Cutting bisanthene into fragments: lower bounds in the extended Hubbard model

The molecule is C₂₈H₁₄, with the SMILES c1cc2cc3cccc4c5cccc6cc7cccc8c(c1)c2c(c34)c(c78)c65. Its 28 carbons, numbered in that order, have one π orbital each, and the 35 bonds are 1–2–…–22, 23–24–25, 26–27, 1–22, 3–23, 5–25, 9–25, 10–28, 14–28, 16–27, 20–27, 21–23, 24–26 and 26–28. The Hamiltonian is H = −Σ tᵢⱼhᵢⱼ + U Σ nᵢ↑nᵢ↓ + V Σ (nᵢ − 1)(nⱼ − 1), where hᵢⱼ = Σσ (c†ᵢσ cⱼσ + h.c.) hops along a bond. The hopping tᵢⱼ is 0.9 on 9–10, 20–21 and 24–26, and 1 on the other bonds, with U = 4 and V = 1.5 on the bonds.

We bound E₀, the lowest energy of this finite lattice model with 28 π electrons, using interacting pieces of at most six atoms.

Bounds are rounded outwards (lower ones down, upper ones up). Gaps and percentages come from the printed numbers.

From above, the best determinant found, which breaks spin symmetry with |n↑ − n↓| up to 0.60, gives −21.575 and a matrix-product state of bond dimension 300 gives E₀ ≤ −24.327, with a hopping energy of −36.1. For a lower bound, put xᵢ = nᵢ − 1 and qᵢ = xᵢ²/2. Since Σxᵢ = 0, the on-site terms equal 4Σqᵢ. If H is cut into pieces, E₀ is at least the sum of their lowest eigenvalues, each taken over all electron numbers N and spins S (Anderson's bound).

Start with the bonds. Each term is shared equally among those of the 35 pieces that contain it. Like pieces share a row.

piece | how many | N, S | energy ≥
−h₁₂ + 2(q₁ + q₂) + (3/2)x₁x₂ | 8 | 2, 0 | −1.7656
−h₂₃ + 2q₂ + (4/3)q₃ + (3/2)x₂x₃ | 12 | 2, 0 | −1.9185
−h₃,₂₃ + (4/3)(q₃ + q₂₃) + (3/2)x₃x₂₃ | 12 | 2, 0 | −2.0851
−0.9h₉,₁₀ + (4/3)(q₉ + q₁₀) + 1.5x₉x₁₀ | 3 | 2, 0 | −1.8853

So E₀ ≥ −8×1.7656 − 12×1.9185 − 12×2.0851 − 3×1.8853 = −67.8239. The pieces' ground states disagree: ⟨q₉⟩ is 0.240 in {8, 9} but 0.262 in {9, 10} (the symmetry-averaged trial state has 0.182). Moving a little of a term to the piece where it contributes the higher energy raises the sum.

The next table tunes the shares, then adds a free-electron piece that spans the whole graph (its minimum is −Σ|one-electron levels|), and then lets overlapping pieces trade terms Sᵢ·Sⱼ, xᵢxⱼ and longer hops that cancel in the sum.

pieces | how many | atoms in each | equal | tuned | free piece | trades | gap/hopping energy | seconds
bonds | 35 | 2 | −67.83 | −67.68 | −39.35 | −39.35 | 42% | 1.9
stars (an atom and its neighbours) | 28 | 3–4 | −35.41 | −30.30 | −30.25 | −30.05 | 16% | 3.6
connected triples | 56 | 3 | −41.35 | −37.35 | −33.27 | −32.84 | 24% | 6.3
hexagons | 8 | 6 | −33.72 | −33.49 | −31.06 | −30.98 | 18% | 11
connected sets of four | 106 | 4 | −42.10 | −29.89 | −29.85 | −29.09 | 13% | 40
bonds with all their neighbours | 35 | 4–6 | −35.42 | −29.15 | −29.14 | −27.63 | 9.1% | 67

For the bonds with all their neighbours, the three steps remove 57%, 0.1% and 14% of the equal shares' gap. The stars end above the hexagons, although the latter have up to six atoms.

Here is a whole certificate on the bonds with all their neighbours, with the shares from the column “tuned” rounded. Six pieces are left with no terms. Copies are images under the symmetries of H. A piece's slack is its mean in the symmetry-averaged trial state less its bound.

piece | copies | N, S | energy ≥ | slack
−0.15h₁₂ − 0.7h₂₃ − 0.55h₃₄ − 0.4h₃,₂₃ + 0.1q₁ + 1.95q₂ + 2.5q₃ + 0.7q₄ + 0.2q₂₃ + 0.4x₁x₂ + 0.9x₂x₃ + 0.75(x₃x₄ + x₃x₂₃) | 4 | 5, 1/2 | −1.534 | 0.224
−0.15(h₁₂ + h₁,₂₂) + 0.5(q₁ + q₂) + 0.1q₂₂ + 0.2x₁x₂ + 0.05x₁x₂₂ + 0.15x₂x₃ | 4 | 3, 1/2 or 5, 1/2 | −0.294 | 0.049
−0.7h₁₂ − 0.8h₁,₂₂ − 0.15h₂₁,₂₂ + 3.3q₁ + 1.3q₂ − 0.25q₂₁ + 2.5q₂₂ + 0.9x₁x₂ + 1.35x₁x₂₂ + 0.55x₂₁x₂₂ | 4 | 3, 1/2 or 5, 1/2 | −1.537 | 0.218
−0.05h₁,₂₂ − 0.1(h₂₀,₂₁ + h₂₁,₂₃) − 0.2h₂₁,₂₂ + 0.1(q₁ + q₂₃) + 0.05q₂₀ + 0.7q₂₁ + 0.5q₂₂ + 0.1x₁x₂₂ + 0.15(x₂₀x₂₁ + x₂₁x₂₃) + 0.2x₂₁x₂₂ | 4 | 5, 1/2 | −0.358 | 0.075
−0.3h₂₃ − 0.4h₃₄ − 0.25h₃,₂₃ − 0.05h₄₅ + 0.25q₂ + 1.45q₃ + 1.3q₄ − 0.05q₅ + 0.15q₂₃ + 0.45x₂x₃ + 0.5x₃x₄ + 0.4x₃x₂₃ + 0.25x₄x₅ | 4 | 4, 0 or 6, 0 | −0.845 | 0.140
−0.25h₃,₂₃ − 0.35h₂₀,₂₁ − 0.65h₂₁,₂₂ − 0.8h₂₁,₂₃ − 0.3h₂₃,₂₄ + 0.1q₃ + 0.2q₂₀ + 3.3q₂₁ + 0.9q₂₂ + 2.4q₂₃ + 0.15q₂₄ + 0.3x₃x₂₃ + 0.6x₂₀x₂₁ + 0.75x₂₁x₂₂ + 1.25x₂₁x₂₃ + 0.5x₂₃x₂₄ | 4 | 6, 0 | −1.850 | 0.345
−0.1(h₃,₂₃ + h₂₁,₂₃) − 0.35h₂₃,₂₄ − 0.25h₂₄,₂₅ − 0.2h₂₄,₂₆ + 0.85q₂₃ + 1.4q₂₄ + 0.25q₂₅ + 0.15q₂₆ + 0.05x₃x₂₃ + 0.1x₂₁x₂₃ + 0.5x₂₃x₂₄ + 0.35x₂₄x₂₅ + 0.3x₂₄x₂₆ | 4 | 5, 1/2 or 7, 1/2 | −0.813 | 0.183
−0.1(h₂₃,₂₄ + h₂₄,₂₅ + h₂₄,₂₆ + h₂₆,₂₇ + h₂₆,₂₈) + 0.05(q₂₃ + q₂₅ + q₂₇ + q₂₈) + 0.6(q₂₄ + q₂₆) + 0.15(x₂₃x₂₄ + x₂₄x₂₅ + x₂₆x₂₇ + x₂₆x₂₈) + 0.3x₂₄x₂₆ | 1 | 6, 0 | −0.502 | 0.155

So E₀ ≥ −4×1.534 − 4×0.294 − 4×1.537 − 4×0.358 − 4×0.845 − 4×1.850 − 4×0.813 − 0.502 = −29.426. The slacks of all copies add up to 5.091, which is this certificate's gap up to rounding, and 27% of that lies in the piece on {3, 20, 21, 22, 23, 24} and its images. The best entry in the table of all the cuts gives −27.63 ≤ E₀ ≤ −24.327.